Temple's inequality for Rydberg atoms with blockade on a strip of three triangles

The bonds ⟨ij⟩ are 1–2, 1–3, 2–3, 2–4, 3–4, 3–5, 4–5. Each atom is 0 or 1 (excited, at energy δ), and bonded atoms are never both excited. Each allowed flip has amplitude −g. Enclose the lowest eigenvalue E₀ for
  (a) g = 2; δ = −1
  (b) g = 1; δ = 2
  (c) g = 2 on sites 2, 4 and 1 elsewhere; δ = −3 on site 3 and −1 elsewhere

Bounds on energies and overlaps are rounded outwards (lower ones down, upper ones up). Percentages come from the rounded numbers as printed.

(a) No off-diagonal element is positive, so by Perron–Frobenius some ground state is nonnegative and has every symmetry. Up to the site permutation (1 5)(2 4), the amplitudes (with their weights) are ψ₁ on 00000 (1), ψ₂ on 10000 (2), ψ₃ on 01000 (2), ψ₄ on 00100 (1), ψ₅ on 10010 (2), ψ₆ on 10001 (1). The weight w counts the configurations that share an amplitude. H is symmetric for the squared norm Σ wψ², and ⟨H⟩ = Σ wψ(Hψ)/Σ wψ². On the amplitudes, H acts as
  (Hψ)₁ = −4ψ₂ − 4ψ₃ − 2ψ₄
  (Hψ)₂ = −2ψ₁ − ψ₂ − 2ψ₅ − 2ψ₆
  (Hψ)₃ = −2ψ₁ − ψ₃ − 2ψ₅
  (Hψ)₄ = −2ψ₁ − ψ₄
  (Hψ)₅ = −2ψ₂ − 2ψ₃ − 2ψ₅
  (Hψ)₆ = −4ψ₂ − 2ψ₆

Delete row and column 2. What is left maps (2, 2, 1, 2, 1) to (−10, −10, −5, −8, −2), so none of its levels is below the smallest entry-by-entry ratio of the second vector to the first (Barta). By interlacing, the second level of these equations is at least β = −5. Then ⟨(H − E₀)(H − β)⟩ ≥ 0 gives E₀ ≥ ⟨H⟩ − σ²/(β − ⟨H⟩), for a state of variance σ² with ⟨H⟩ < β (Temple), while E₀ ≤ ⟨H⟩.

ψ = (4, 3, 2, 1, 2, 3) has Hψ = (−22, −21, −14, −9, −14, −18), and
  ⟨ψ|ψ⟩ = 16 + 18 + 8 + 1 + 8 + 9 = 60
  ⟨ψ|Hψ⟩ = −88 − 126 − 56 − 9 − 56 − 54 = −389
  ⟨Hψ|Hψ⟩ = 484 + 882 + 392 + 81 + 392 + 324 = 2555
So ⟨H⟩ = −389/60 ≤ −6.4833 and σ² = 2555/60 − (389/60)² ≈ 0.5497. In terms of the three sums, Temple's bound is (β⟨ψ|Hψ⟩ − ⟨Hψ|Hψ⟩)/(β⟨ψ|ψ⟩ − ⟨ψ|Hψ⟩), so E₀ ≥ [−5·(−389) − 2555]/[−5·60 + 389] = −610/89 ≥ −6.8540.

ψ = (14, 12, 8, 5, 9, 11) has Hψ = (−90, −80, −54, −33, −58, −70), and
  ⟨ψ|ψ⟩ = 196 + 288 + 128 + 25 + 162 + 121 = 920
  ⟨ψ|Hψ⟩ = −1260 − 1920 − 864 − 165 − 1044 − 770 = −6023
  ⟨Hψ|Hψ⟩ = 8100 + 12800 + 5832 + 1089 + 6728 + 4900 = 39449
So ⟨H⟩ = −6023/920 ≤ −6.5467 and σ² = 39449/920 − (6023/920)² ≈ 0.0196. Then E₀ ≥ [−5·(−6023) − 39449]/[−5·920 + 6023] = −9334/1423 ≥ −6.5594. This state's squared overlap with the ground state is at least (β − ⟨H⟩)/(β − E₀) (Eckart), and so by the lower bound at least 0.991.

Hence −6.5594 ≤ E₀ ≤ −6.5467, a gap of 0.28% of the trial energy's depth below the best unsymmetrized configuration (at −2). Numerically (uncertified) E₀ ≈ −6.5489, so the lower bound has 83% of the slack.

(b) Now
  (Hψ)₁ = −2ψ₂ − 2ψ₃ − ψ₄
  (Hψ)₂ = −ψ₁ + 2ψ₂ − ψ₅ − ψ₆
  (Hψ)₃ = −ψ₁ + 2ψ₃ − ψ₅
  (Hψ)₄ = −ψ₁ + 2ψ₄
  (Hψ)₅ = −ψ₂ − ψ₃ + 4ψ₅
  (Hψ)₆ = −2ψ₂ + 4ψ₆

Delete row and column 1. What is left maps (4, 2, 1, 2, 3) to (3, 2, 2, 2, 4), so β = 3/4.

ψ = (3, 1, 1, 1, 0, 0) has Hψ = (−5, −1, −1, −1, −2, −2), and
  ⟨ψ|ψ⟩ = 9 + 2 + 2 + 1 = 14
  ⟨ψ|Hψ⟩ = −15 − 2 − 2 − 1 = −20
  ⟨Hψ|Hψ⟩ = 25 + 2 + 2 + 1 + 8 + 4 = 42
So ⟨H⟩ = −20/14 = −10/7 ≤ −1.4285 and σ² = 42/14 − (20/14)² ≈ 0.9592. Then E₀ ≥ [(3/4)·(−20) − 42]/[(3/4)·14 + 20] = −114/61 ≥ −1.8689.

ψ = (15, 5, 5, 4, 2, 2) has Hψ = (−24, −9, −7, −7, −2, −2), and
  ⟨ψ|ψ⟩ = 225 + 50 + 50 + 16 + 8 + 4 = 353
  ⟨ψ|Hψ⟩ = −360 − 90 − 70 − 28 − 8 − 4 = −560
  ⟨Hψ|Hψ⟩ = 576 + 162 + 98 + 49 + 8 + 4 = 897
So ⟨H⟩ = −560/353 ≤ −1.5864 and σ² = 897/353 − (560/353)² ≈ 0.0244. Then E₀ ≥ [(3/4)·(−560) − 897]/[(3/4)·353 + 560] = −5268/3299 ≥ −1.5969. This state's squared overlap with the ground state is at least 0.995.

Hence −1.5969 ≤ E₀ ≤ −1.5864, a gap of 0.66% of the trial energy's depth below the best unsymmetrized configuration (at 0). Numerically E₀ ≈ −1.5917, so the upper bound has 50% of the slack.

(c) Now
  (Hψ)₁ = −2ψ₂ − 4ψ₃ − ψ₄
  (Hψ)₂ = −ψ₁ − ψ₂ − 2ψ₅ − ψ₆
  (Hψ)₃ = −2ψ₁ − ψ₃ − ψ₅
  (Hψ)₄ = −ψ₁ − 3ψ₄
  (Hψ)₅ = −2ψ₂ − ψ₃ − 2ψ₅
  (Hψ)₆ = −2ψ₂ − 2ψ₆

Delete row and column 2. What is left maps (5, 4, 5, 2, 1) to (−21, −16, −20, −8, −2), so β = −21/5.

ψ = (4, 3, 3, 2, 3, 2) has Hψ = (−20, −15, −14, −10, −15, −10), and
  ⟨ψ|ψ⟩ = 16 + 18 + 18 + 4 + 18 + 4 = 78
  ⟨ψ|Hψ⟩ = −80 − 90 − 84 − 20 − 90 − 20 = −384
  ⟨Hψ|Hψ⟩ = 400 + 450 + 392 + 100 + 450 + 100 = 1892
So ⟨H⟩ = −384/78 = −64/13 ≤ −4.9230 and σ² = 1892/78 − (384/78)² ≈ 0.0197. Then E₀ ≥ [−(21/5)·(−384) − 1892]/[−(21/5)·78 + 384] = −698/141 ≥ −4.9504.

ψ = (13, 10, 9, 7, 10, 7) has Hψ = (−63, −50, −45, −34, −49, −34), and
  ⟨ψ|ψ⟩ = 169 + 200 + 162 + 49 + 200 + 49 = 829
  ⟨ψ|Hψ⟩ = −819 − 1000 − 810 − 238 − 980 − 238 = −4085
  ⟨Hψ|Hψ⟩ = 3969 + 5000 + 4050 + 1156 + 4802 + 1156 = 20133
So ⟨H⟩ = −4085/829 ≤ −4.9276 and σ² = 20133/829 − (4085/829)² ≈ 0.0044. Then E₀ ≥ [−(21/5)·(−4085) − 20133]/[−(21/5)·829 + 4085] = −1860/377 ≥ −4.9337. This state's squared overlap with the ground state is at least 0.991.

Hence −4.9337 ≤ E₀ ≤ −4.9276, a gap of 0.32% of the trial energy's depth below the best unsymmetrized configuration (at −3). Numerically E₀ ≈ −4.92844, so the lower bound has 86% of the slack.